Proving Temple's hypothesis for ¹A₁, ³A₁ and ³B₂ in LiH₂³⁺ (isosceles triangle with apex angle 120°, R = 2.5 bohr)

Two electrons move in the continuum around fixed nuclei: H(1) and H(2) are each a distance R from Li, at an angle of 120°, where R = 2.5. In atomic units Ĥ = h₁ + h₂ + 1/r₁₂, with h = −∇²/2 − 1/r_H(1) − 3/r_Li − 1/r_H(2). Energies omit the nuclear repulsion, 2·3/2.5 + 1/4.33 ≈ 2.631. The point group is C2v, with H(1) at (0, 2.17, −0.75), Li at (0, 0, 0.50) and H(2) at (0, −2.17, −0.75). In each of the sectors ¹A₁ (totally symmetric), ³A₁ and ³B₂ (transforming like y), the levels are E₀ ≤ E₁ ≤ …, with each multiplet counted once. How much repulsion must a bound on E₁ keep for Temple's inequality to bound E₀?

Bounds are rounded outwards (lower ones and ρ down, upper ones up). Gaps and widths come from the printed numbers, and the gaps are rounded up.

For a normalized ψ of K symmetrized correlated Gaussians, λ = ⟨Ĥ⟩ is an upper bound and r = (Ĥ − λ)ψ is the residual. If λ < ρ ≤ E₁, then (Ĥ − E₀)(Ĥ − ρ) ≥ 0, which gives Temple's E₀ ≥ λ − ‖r‖²/(ρ − λ). Even with half its kinetic energy, h is certified to stay above −10.9. So with T the electrons' kinetic energy and any s > 0, Ĥ + c ≥ (T + s)/2 for c = 21.8 + s/2. Dividing the product by Ĥ + c discounts the residual's short wavelengths, and gives the weighted bound E₀ ≥ λ − μ(ρ + c)/(ρ − λ) for a certified μ ≥ 2⟨r|(T + s)⁻¹|r⟩. Both norms are rounded up far enough to cover the rounding of λ.

The states of h below −0.566 are counted by the eigenvalues above 1 of its Birman–Schwinger kernel. Expanding that in 1950 Sturmians, with a bound on the rest, shows that eigenvalue number 31 is at most 0.98, so there are only 30: 13×a₁ + 7×b₂ + 7×b₁ + 3×a₂. Gaussian orbitals |i⟩ approximate those, and 7×a₁ + 4×b₂ + 3×b₁ + a₂ more, marked °, allow for correlation. Bounds on their residuals prove h ≥ Σ eᵢ|i⟩⟨i| − 0.566(1 − P), where P projects on all 45. These are the main ones used below, with their radius about the centre of charge, their mean inverse distance from each kind of centre (which shows where they sit) and their e:

orbital | √⟨r²⟩ | ⟨1/r_H(1)⟩ | ⟨1/r_Li⟩ | e
1a₁ | 0.757 | 0.40 | 3.01 | −5.312
2a₁ | 1.89 | 0.58 | 0.69 | −2.124
1b₂ | 1.94 | 0.58 | 0.66 | −2.104
3a₁ | 2.1 | 0.35 | 0.78 | −1.784
2b₂ | 2.5 | 0.57 | 0.58 | −1.461
4a₁ | 2.5 | 0.57 | 0.56 | −1.426
5a₁ | 2.9 | 0.38 | 0.45 | −1.186
3b₂ | 3.4 | 0.35 | 0.41 | −1.093
6a₁ | 3.3 | 0.31 | 0.40 | −1.065
7a₁ | 4.1 | 0.25 | 0.39 | −0.947
4b₂ | 3.9 | 0.37 | 0.29 | −0.856
6b₂ | 4.7 | 0.28 | 0.29 | −0.754
13a₁ | 6.7 | 0.17 | 0.24 | −0.590
9b₂° | 3.7 | 0.39 | 0.56 | −0.354
17a₁° | 3.7 | 0.61 | 0.56 | −0.188
11b₂° | 1.6 | 0.47 | 1.66 | 0.516

Without repulsion a configuration has its bare energy, the sum of its e. A state with an electron outside P is only known to lie above −5.312 − 0.566 = −5.878, a ceiling on every bound from these orbitals. Bazley's projection restores part of the repulsion: by Cauchy–Schwarz, 1/r₁₂ is at least the operator that is (Q r₁₂ Q)⁻¹ on a set Q of configurations and 0 elsewhere, so that replacement lowers every level. A bound is set either by an eigenvalue of the matrix inside Q or by something left outside. Q starts from the lowest two configurations. Each later step adds the lowest one outside if that holds the bound down, and otherwise the one that gains most at that step. The first few give a certificate: with their bare energies D on a diagonal and a rounded matrix M ≥ Q r₁₂ Q, completing squares in D + M⁻¹ − x leaves as many negative ones as there are eigenvalues below x. That is done with the exact M⁻¹ and shown rounded, without terms under 0.0005, and rounding M and x can leave it a little below the table's row for the same configurations. The conclusions use each table's last row, and not these short certificates. Each table also shows how far below λ the two bounds on E₀ fall with that ρ, rounded up.

¹A₁ has 20·21/2 (a₁⊗a₁) + 11·12/2 (b₂⊗b₂) + 10·11/2 (b₁⊗b₁) + 4·5/2 (a₂⊗a₂) = 341 configurations. With K = 128 (19 s), λ = −8.88303361, ‖r‖² = 0.360, s = 5, c = 24.3 and μ = 7.57×10⁻⁷.

added to Q | its bare energy | ρ set by | ρ | ρ − λ | Temple gap | weighted gap
nothing |  | 1a₁ 2a₁ | −7.436 | 1.44703361 | 0.249 | 0.00000883
(1a₁)² | −5.312 − 5.312 = −10.624 | 1a₁ 2a₁ | −7.436 | 1.44703361 | 0.249 | 0.00000883
1a₁ 2a₁ | −5.312 − 2.124 = −7.436 | 1a₁ 3a₁ | −7.096 | 1.78703361 | 0.202 | 0.00000729
1a₁ 3a₁ | −5.312 − 1.784 = −7.096 | Q's matrix | −6.921 | 1.96203361 | 0.184 | 0.00000671
1a₁ 5a₁ | −5.312 − 1.186 = −6.498 | Q's matrix | −6.913 | 1.97003361 | 0.183 | 0.00000669
1a₁ 4a₁ | −5.312 − 1.426 = −6.738 | Q's matrix | −6.907 | 1.97603361 | 0.183 | 0.00000667
1a₁ 6a₁ | −5.312 − 1.065 = −6.377 | Q's matrix | −6.902 | 1.98103361 | 0.182 | 0.00000665
all 341 |  | Q's matrix | −6.863 | 2.02003361 | 0.179 | 0.00000654

Dropping the repulsion already gives ρ > λ. For the first three, with x = −6.922:

rows of M | rows of M⁻¹, to four decimals | diagonal of D + M⁻¹ − x
0.729  −0.157  0.123 | 1.4086  0.1022  −0.0877 | −2.2934
−0.157  1.990  −0.202 | 0.1022  0.5159  0.0527 | 0.0019
0.123  −0.202  1.740 | −0.0877  0.0527  0.5870 | 0.4130

The quadratic form is about −2.293(v₁ − 0.045v₂ + 0.038v₃)² + 0.416(v₃ + 0.117v₂)² + 0.0008v₂². Outside Q nothing is below 1a₁ 4a₁ at −6.738, so E₁ ≥ −6.922, against the table's −6.921.

³A₁ has 20·19/2 (a₁⊗a₁) + 11·10/2 (b₂⊗b₂) + 10·9/2 (b₁⊗b₁) + 4·3/2 (a₂⊗a₂) = 296 configurations. With K = 256 (61 s), λ = −6.894195, ‖r‖² = 0.329, s = 5, c = 24.3 and μ = 2.45×10⁻⁶.

added to Q | its bare energy | ρ set by | ρ | ρ − λ | Temple gap | weighted gap
nothing |  | 1a₁ 3a₁ | −7.096 | −0.201805 | no bound | no bound
1a₁ 2a₁ | −5.312 − 2.124 = −7.436 | Q's matrix | −6.945 | −0.050805 | no bound | no bound
1a₁ 3a₁ | −5.312 − 1.784 = −7.096 | 1a₁ 4a₁ | −6.738 | 0.156195 | 2.11 | 0.000276
1a₁ 4a₁ | −5.312 − 1.426 = −6.738 | Q's matrix | −6.535 | 0.359195 | 0.916 | 0.000122
1a₁ 7a₁ | −5.312 − 0.947 = −6.259 | Q's matrix | −6.525 | 0.369195 | 0.892 | 0.000118
1a₁ 13a₁ | −5.312 − 0.590 = −5.902 | Q's matrix | −6.523 | 0.371195 | 0.887 | 0.000118
1a₁ 17a₁° | −5.312 − 0.188 = −5.500 | Q's matrix | −6.519 | 0.375195 | 0.877 | 0.000117
all 296 |  | Q's matrix | −6.489 | 0.405195 | 0.812 | 0.000108

In this order it takes two configurations to lift ρ above λ. For the first three, with x = −6.536:

rows of M | rows of M⁻¹, to four decimals | diagonal of D + M⁻¹ − x
2.037  −0.171  −0.388 | 0.5093  0.0445  0.0768 | −0.3907
−0.171  1.814  0.084 | 0.0445  0.5560  −0.0117 | −0.0040
−0.388  0.084  2.525 | 0.0768  −0.0117  0.4082 | 0.2062

The quadratic form is about −0.391(v₁ − 0.114v₂ − 0.197v₃)² + 0.221(v₃ − 0.013v₂)² + 0.0010v₂². Outside Q nothing is below 1a₁ 5a₁ at −6.498, so E₁ ≥ −6.536, against the table's −6.535.

³B₂ has 20·11 (a₁⊗b₂) + 10·4 (b₁⊗a₂) = 260 configurations. With K = 256 (61 s), λ = −6.8584672, ‖r‖² = 0.322, s = 5, c = 24.3 and μ = 2.80×10⁻⁶.

added to Q | its bare energy | ρ set by | ρ | ρ − λ | Temple gap | weighted gap
nothing |  | 1a₁ 2b₂ | −6.773 | 0.0854672 | 3.77 | 0.0005743
1a₁ 1b₂ | −5.312 − 2.104 = −7.416 | 1a₁ 2b₂ | −6.773 | 0.0854672 | 3.77 | 0.0005743
1a₁ 2b₂ | −5.312 − 1.461 = −6.773 | 1a₁ 3b₂ | −6.405 | 0.4534672 | 0.711 | 0.0001105
1a₁ 3b₂ | −5.312 − 1.093 = −6.405 | Q's matrix | −6.309 | 0.5494672 | 0.587 | 0.0000917
1a₁ 6b₂ | −5.312 − 0.754 = −6.066 | Q's matrix | −6.301 | 0.5574672 | 0.578 | 0.0000905
1a₁ 9b₂° | −5.312 − 0.354 = −5.666 | Q's matrix | −6.292 | 0.5664672 | 0.569 | 0.0000891
1a₁ 11b₂° | −5.312 + 0.516 = −4.796 | Q's matrix | −6.289 | 0.5694672 | 0.566 | 0.0000886
all 260 |  | Q's matrix | −6.267 | 0.5914672 | 0.545 | 0.0000854

Dropping the repulsion already gives ρ > λ. For the first three, with x = −6.31:

rows of M | rows of M⁻¹, to four decimals | diagonal of D + M⁻¹ − x
1.976  −0.530  −0.374 | 0.5502  0.1195  0.0638 | −0.5558
−0.530  2.413  0.052 | 0.1195  0.4405  0.0070 | −0.0225
−0.374  0.052  3.130 | 0.0638  0.0070  0.3270 | 0.2320

The quadratic form is about −0.556(v₁ − 0.215v₂ − 0.115v₃)² + 0.239(v₃ + 0.086v₂)² + 0.0014v₂². Outside Q nothing is below 1a₁ 4b₂ at −6.168, so E₁ ≥ −6.31, against the table's −6.309.

Below, E₀ is enclosed by λ and the smallest gap. Separate Ritz calculations bound E₁ from above. The width of E₀'s enclosure is given relative to the ionization energy (the ion's ground energy, from a separate trial function, less this level's upper bound: −5.301 + 8.883 = 3.582 for ¹A₁, −5.301 + 6.894 = 1.593 for ³A₁, −5.301 + 6.858 = 1.557 for ³B₂).

sector | leading configurations of E₀ → E₁ (uncertified) | E₀ | width | E₁ | E₁ − E₀
¹A₁ | (1a₁)² (96%) → 1a₁ 2a₁ (88%) | [−8.88304015, −8.88303361] | 0.00018% | [−6.863, −6.835] | [2.020, 2.049]
³A₁ | 1a₁ 2a₁ (94%) → 1a₁ 3a₁ (91%) | [−6.894303, −6.894195] | 0.0068% | [−6.489, −6.471] | [0.405, 0.424]
³B₂ | 1a₁ 1b₂ (93%) → 1a₁ 2b₂ (86%) | [−6.8585526, −6.8584672] | 0.0055% | [−6.267, −6.242] | [0.591, 0.617]

The second Ritz value of ψ's Gaussians, −6.811 in ¹A₁, −6.467 in ³A₁ and −6.237 in ³B₂, is above E₁ and would be a false ρ. The lowest triplet is ³A₁, as the same methods give ³B₂ ≥ −6.8585526, ³B₁ ≥ −6.537 and ³A₂ ≥ −6.112.